Energy bounds for the spin-½ Heisenberg chain with bonds from the substitution A → AB, B → AABA

An infinite chain has spins Sₙ of length ½ (ħ = 1). A bond of type A adds Sₙ·Sₙ₊₁ to H, and one of type B adds 0.75 Sₙ·Sₙ₊₁. The letters are those of the infinite word that A → AB, B → AABA generates. Bound the ground-state energy per site, e.

Bounds are rounded outwards (lower ones down, upper ones up). Gaps come from the printed bounds.

The word begins ABAABAABABAABAABABAABAAB. The letter counts transform by [[1, 3], [1, 1]], with leading eigenvalue 1 + √3, so A and B have frequencies (3 − √3)/2 and (−1 + √3)/2. Counting longer words in the substituted ones gives theirs likewise. Share each term equally among the windows of three spins that hold it. H is the sum of the windows' operators, so e is at least the mean of their lowest levels.

bonds | frequency | operator | lowest level
AA | 2 − √3 | 0.5 S₁·S₂ + 0.5 S₂·S₃ | −0.5
AB | (−1 + √3)/2 | 0.5 S₁·S₂ + 0.375 S₂·S₃ | −(7 + 2√13)/32 ≈ −0.4441
BA | (−1 + √3)/2 | 0.375 S₁·S₂ + 0.5 S₂·S₃ | −(7 + 2√13)/32 ≈ −0.4441

So e ≥ −0.4591.

On four spins equal shares give −0.4914. Shares may depend on the word, if they still add up along the chain. These optimized and rounded ones do better:

bonds | frequency | operator | lowest level
AAB | 2 − √3 | 0.3 S₁·S₂ + 0.7 S₂·S₃ + 0.35 S₃·S₄ | −(27 + 2√183)/80 ≈ −0.6757
ABA | (−1 + √3)/2 | 0 | 0
BAA | 2 − √3 | 0.4 S₁·S₂ + 0.7 S₂·S₃ + 0.3 S₃·S₄ | −0.7
BAB | (−5 + 3√3)/2 | 0.4 S₁·S₂ + S₂·S₃ + 0.35 S₃·S₄ | −(7 + 2√13)/16 ≈ −0.8882

So e ≥ −0.4558.

On five spins equal shares give −0.4422. These optimized and rounded ones do better:

bonds | frequency | operator | lowest level
AABA | 2 − √3 | 0.2 S₁·S₂ + 0.3 S₂·S₃ + 0.2 S₃·S₄ + 0.15 S₄·S₅ | −0.4020
ABAA | 2 − √3 | 0.15 S₁·S₂ + 0.25 S₂·S₃ + 0.3 S₃·S₄ + 0.2 S₄·S₅ | −0.4221
ABAB | (−5 + 3√3)/2 | 0.15 S₁·S₂ + 0.25 S₂·S₃ + 0.35 S₃·S₄ + 0.15 S₄·S₅ | −0.4269
BAAB | 2 − √3 | 0.15 S₁·S₂ + 0.35 S₂·S₃ + 0.35 S₃·S₄ + 0.15 S₄·S₅ | −0.4676
BABA | (−5 + 3√3)/2 | 0.15 S₁·S₂ + 0.35 S₂·S₃ + 0.2 S₃·S₄ + 0.15 S₄·S₅ | −0.4123

So e ≥ −0.4285.

From above, cut the chain into blocks in symmetrized ground states, so that cut bonds average to zero. For example, open blocks have ground energies −0.750 for A, −0.563 for B, −1.448 for AAB, −1.563 for ABA and −1.286 for BAB. Optimized cuts give e ≤ −0.349 for blocks of up to 2 spins, −0.375 for 4, −0.387 for 6, −0.395 for 8, −0.395 for 10, −0.398 for 12 and −0.400 for 14. With up to six, the main blocks are AABAA (80% of the spins) and A (20%). After 7 substitutions A and B become blocks of 896 and 1552 spins that tile the chain with the frequencies of A and B. On them, matrix-product states of bond dimension 16 have energies of at most −364.83 and −631.91, so the mean energy over the mean length gives e ≤ −0.4071.

In the optimized lower bounds below, each window may pass to the next any operator on their common spins, which can beat the shares printed above. A gap is the distance to −0.4071, as a fraction of |e| ≈ 0.4071.

spins | words | equal shares | gap | optimized | gap | time
3 | 3 | −0.4591 | 13% | −0.4591 | 13% | 0.09 s
4 | 4 | −0.4914 | 21% | −0.4556 | 12% | 0.2 s
5 | 5 | −0.4422 | 8.6% | −0.428 | 5.1% | 0.3 s
6 | 6 | −0.4556 | 12% | −0.42601 | 4.6% | 0.5 s
7 | 7 | −0.434 | 6.6% | −0.4172 | 2.5% | 0.9 s
8 | 8 | −0.441 | 8.3% | −0.4172 | 2.5% | 3 s

Hence −0.4172 ≤ e ≤ −0.4071. The lower bound comes from the optimized windows of seven spins in this table, by a separate certificate that is not printed.